Saturation field of competing exchange on the J₁–J₂–J₃ triangular lattice, J = (−1, 1, 1)

Spins 1/2 sit on the infinite J₁–J₂–J₃ triangular lattice. Its 2D cell has one site (A), and A(1,0) is A shifted by (1,0) cells. Each cell's nine bonds form three symmetry classes:
class 1, J₁ = −1: A–A(1,0), A–A(0,1), A–A(1,−1) (first neighbours, making a connected net)
class 2, J₂ = 1: A–A(1,1), A–A(2,−1), A–A(1,−2) (second neighbours, making separate nets)
class 3, J₃ = 1: A–A(2,0), A–A(0,2), A–A(2,−2) (third neighbours, making separate nets)
H = Σ J Sᵢ·Sⱼ − h Σ Sᶻᵢ counts each bond once, with ħ = 1. Bound h*, the least h at which the fully polarized state is a ground state.

Bounds are rounded outwards (lower ones down, upper ones up), and a tiny safety margin can shift even round values. Gaps and percentages come from the printed bounds.

Let p₁, p₂, p₃ average the singlet projector Π = 1/4 − S·S by class, and n average ν = 1/2 − Sᶻ. A cell's energy exceeds the polarized state's by 3p₁ − 3p₂ − 3p₃ + hn. Since 0 ≤ Πᵢⱼ ≤ νᵢ + νⱼ, and the antiferromagnetic couplings sum to 12 at A, h* ≤ 12.

A magnon is one flipped spin in a Bloch wave.

Each of these optimized states lies below the polarized one for h under its entry, by interval arithmetic.
state | h* ≥
one magnon, with Bloch phases (53°, 107°) per cell | 6.196
13 unentangled spins, repeated by (6,−7) (1,1), with n = 0.06 | 5.784
one 16-site cluster, repeated by (3,2) (2,−4), with n = 0.08 | 5.781
one 16-site cluster joined by four 4-site gates, repeated by (3,2) (2,−4), with n = 0.09 | 5.788
A search for compact bound states of two, three or four magnons found none that beats one magnon.

Spread the coefficients of 3p₁ − 3p₂ − 3p₃ + hn over a cluster to make an operator W, perhaps with added terms whose weights cancel over equivalent places. If W ≥ 0, then summing its symmetry copies shows that no state lies below the polarized one, so h* ≤ h. Here are six of 50 clusters tried with tuned weights, each the best trade-off of bound and simplicity in its size range, except V, picked as a weaker contrast:
I, a 5-site simplex: A, A(1,0), A(−1,0), A(0,1), A(0,−1)
II, a 5-site simplex with two of its 28 neighbours: A, A(1,0), A(−1,0), A(0,−1), A(1,−1), A(0,−2), A(2,−2)
III, a 5-site simplex with four of its 28 neighbours: A, A(1,0), A(−1,0), A(0,−1), A(1,−1), A(0,1), A(−1,1), A(0,−2), A(2,−2)
IV, a 6-site simplex with six of its 30 neighbours: A, A(1,0), A(−1,0), A(0,−1), A(1,−1), A(1,−2), A(0,1), A(−1,1), A(−1,−1), A(0,−2), A(2,−1), A(2,−2)
V, a 6-site simplex with six of its 31 neighbours: A, A(0,1), A(2,0), A(1,1), A(1,−1), A(2,−1), A(0,−1), A(−1,1), A(0,2), A(2,1), A(3,−1), A(2,−2)
VI, A with twelve of its 18 neighbours: A, A(1,0), A(−1,0), A(0,1), A(0,−1), A(1,−1), A(−1,1), A(1,1), A(−1,−1), A(2,−1), A(−2,1), A(1,−2), A(−1,2)
The table has the best h at which a search by Newton's method certified each, to 0.001, with the number of free weights in brackets.
cluster | sites | equal weights | tuned weights | added pair terms | added three-site terms | gap relative to 6.196 | seconds
I | 5 | 13.751 | 7.876 (2) | 7.501 (4) | 7.501 (5) | 21% | 0.4
II | 7 | 11.146 | 7.061 (11) | 6.875 (27) | 6.781 (72) | 9.4% | 2
III | 9 | 9.334 | 6.826 (18) | 6.637 (48) | not run | 7.1% | 2
IV | 12 | 7.014 | 6.670 (10) | 6.597 (28) | not run | 6.5% | 5
V | 12 | 7.579 | 7.287 (4) | 7.242 (10) | not run | 17% | 5
VI | 13 | 7.185 | 6.584 (7) | 6.542 (17) | not run | 5.6% | 12

At h = 6.59, number the sites of VI from 1 to 13 and share out these weights evenly:
Π, class 1, total 3: 1.587 over 1–2, 1–3, 1–4, 1–5, 1–6, 1–7; −0.023 over 2–4, 2–6, 3–5, 3–7, 4–7, 5–6; 1.436 over 2–8, 2–10, 3–9, 3–11, 4–8, 4–13, 5–9, 5–12, 6–10, 6–12, 7–11, 7–13
Π, class 2, total −3: −1.577 over 1–8, 1–9, 1–10, 1–11, 1–12, 1–13; −0.216 over 2–5, 2–7, 3–4, 3–6, 4–6, 5–7; −1.207 over 8–10, 8–13, 9–11, 9–12, 10–12, 11–13
Π, class 3, total −3: −1.066 over 2–3, 4–5, 6–7; −1.934 over 2–12, 2–13, 3–12, 3–13, 4–10, 4–11, 5–10, 5–11, 6–8, 6–9, 7–8, 7–9
ν, total 6.59: 0.615 over 1; 2.456 over 2, 3, 4, 5, 6, 7; 3.519 over 8, 9, 10, 11, 12, 13
With 1 to 6 flipped spins, W's lowest levels are 0.00073, 0.00086, 0.0011, 0.032, 0.34, 0.75, and no other sector of flipped spins goes below the least of them. Interval Cholesky factorization proves W ≥ 0.00073 outside the polarized state, where it vanishes, so h* ≤ 6.59. The table's 6.584 comes from a separate certificate at that h, with the weights tuned to seven decimals.

The best upper bound is the table's entry for VI with added pair terms, whose certificate isn't printed. So 6.196 ≤ h* ≤ 6.542. Cluster VI closes 94% of the distance from 12 to 6.196. No state tried beats the single magnon's 6.196, but the bounds leave room for one.